Seven quantum particles joined as a network of 9 bonds: bounds from springs

Seven distinguishable particles of mass 1, except that number 4 has mass 10, move in the two-dimensional continuum at zero total momentum. They are bonded along 12, 14, 15, 16, 23, 27, 34, 36, 45, and H = Σpᵢ²/2mᵢ + Σ_bonds v(r), with ħ = 1. Bound the ground-state energy E for v = −1/r and v = r^(3/2).

Bounds are rounded outwards (lower ones down, upper ones up), and the constants in their formulas in the safe direction. Percentages come from the printed numbers.

If the kinetic energy is at least Σap², with each p conjugate to its bond, then E is at least the sum of the lowest levels e(a) of ap² + v. The naive split divides each particle's 1/2m equally among its bonds. Any springs kr²/2 on the bonds give a split that wastes nothing: if their ground state has ⟨r²⟩ = D on a bond, then a = kD²/2 and p = Σₗ⟨rₗ·r⟩pₗ/⟨r²⟩ (optimized Hall–Post). In the tables D, a and e are rounded down in turn, and sums count each bond of a row. For k = 1 the normal modes' z = ω² solve 10z⁶ − 153z⁵ + 892z⁴ − 2507z³ + 3520z² − 2283z + 512 = 0, and are 0.458, 1.10, 1.79, 2.83, 3.71, 5.41, so Σω = ΣD ≈ 8.998.
bonds | naive a | D | a
12 | 1/8 + 1/6 = 7/24 | 1.053676 | 0.555116
14 | 1/8 + 1/60 = 17/120 | 0.671141 | 0.225215
15 | 1/8 + 1/4 = 3/8 | 1.076257 | 0.579164
16 | 1/8 + 1/4 = 3/8 | 1.097730 | 0.602505
23 | 1/6 + 1/6 = 1/3 | 1.081996 | 0.585357
27 | 1/6 + 1/2 = 2/3 | 1.319844 | 0.870994
34 | 1/6 + 1/60 = 11/60 | 0.760673 | 0.289311
36 | 1/6 + 1/4 = 5/12 | 1.121798 | 0.629215
45 | 1/60 + 1/4 = 4/15 | 0.814824 | 0.331969

For v = −1/r, scaling gives e(a) = −1/a. The best springs obey k ∝ 1/D^(3/2), solved by iteration (0.07 s) and rounded.
bond | naive e | e at k = 1 | tuned k | D | a | e
12 | −3.429 | −1.802 | 0.3 | 1.8471 | 0.5117 | −1.955
14 | −7.059 | −4.441 | 1 | 0.8278 | 0.3426 | −2.919
15 | −2.667 | −1.727 | 0.42 | 1.4776 | 0.4584 | −2.182
16 | −2.667 | −1.660 | 0.28 | 1.9395 | 0.5266 | −1.899
23 | −3.000 | −1.709 | 0.28 | 1.9413 | 0.5276 | −1.896
27 | −1.500 | −1.149 | 0.085 | 4.2825 | 0.7794 | −1.284
34 | −5.455 | −3.457 | 0.71 | 1.0396 | 0.3836 | −2.607
36 | −2.400 | −1.590 | 0.26 | 2.0327 | 0.5371 | −1.862
45 | −3.750 | −3.013 | 0.73 | 1.0227 | 0.3817 | −2.620
Summing over bonds gives E ≥ −31.927 (naive), −20.548 (k = 1) and −19.224 (tuned k). Parabolas α + 3.09 kr²/2 that touch v lie above it, so envelope theory gives Σα + Σω ≤ −14.413 + 5.467 × √3.09, and E ≤ −4.802. A Gaussian with variances sD has ⟨H⟩ ≤ 1.3667/s − 9.0833/√s, so E ≤ −15.092 at s = 0.0905. Write it as exp(−ρ²/4s). Any function of this hyperradius ρ sees at most −0.45557∇² − 29.449/ρ in 12 dimensions, the operator that reproduces those terms, so E ≤ −15.732.
Thus −19.224 ≤ E ≤ −15.732. Relative to the best upper bound, the three splits fall short by 103%, 31% and 22%, and the envelope misses by 69%. Tuning the springs closes 27% of the gap left at k = 1.

For v = r^(3/2), scaling gives e(a) ≥ 1.88446 a^(3/7). The best springs obey k ∝ 1/D^(1/4), solved by iteration (0.08 s) and rounded.
bond | naive e | e at k = 1 | tuned k | D | a | e
12 | 1.111 | 1.46432 | 0.89 | 1.114469 | 0.552708 | 1.46159
14 | 0.815 | 0.99478 | 1 | 0.690274 | 0.238239 | 1.01904
15 | 1.237 | 1.49118 | 0.88 | 1.129645 | 0.561483 | 1.47149
16 | 1.237 | 1.51664 | 0.88 | 1.164601 | 0.596770 | 1.51044
23 | 1.176 | 1.49799 | 0.88 | 1.147584 | 0.579457 | 1.49150
27 | 1.583 | 1.77614 | 0.83 | 1.444974 | 0.866499 | 1.77221
34 | 0.910 | 1.10749 | 0.97 | 0.785702 | 0.299403 | 1.12389
36 | 1.294 | 1.54510 | 0.87 | 1.193686 | 0.619825 | 1.53518
45 | 1.069 | 1.17474 | 0.95 | 0.844102 | 0.338441 | 1.18450
Summing over bonds gives E ≥ 10.432 (naive), 12.56838 (k = 1) and 12.56984 (tuned k). Parabolas α + 1.77 kr²/2 that touch v lie above it, so envelope theory gives Σα + Σω ≤ 1.880 + 8.513 × √1.77, and E ≤ 13.206. A Gaussian with variances sD has ⟨H⟩ ≤ 2.12821/s + 14.4407 s^(3/4), so E ≤ 12.5830 at s = 0.395. Functions of its hyperradius see at most −0.709404∇² + 2.27452 ρ^(3/2) in 12 dimensions, so E ≤ 12.5797.
Thus 12.56984 ≤ E ≤ 12.5797. Relative to the best upper bound, the three splits fall short by 17%, 0.090% and 0.078%, and the envelope misses by 5.0%. Tuning the springs closes 13% of the gap left at k = 1.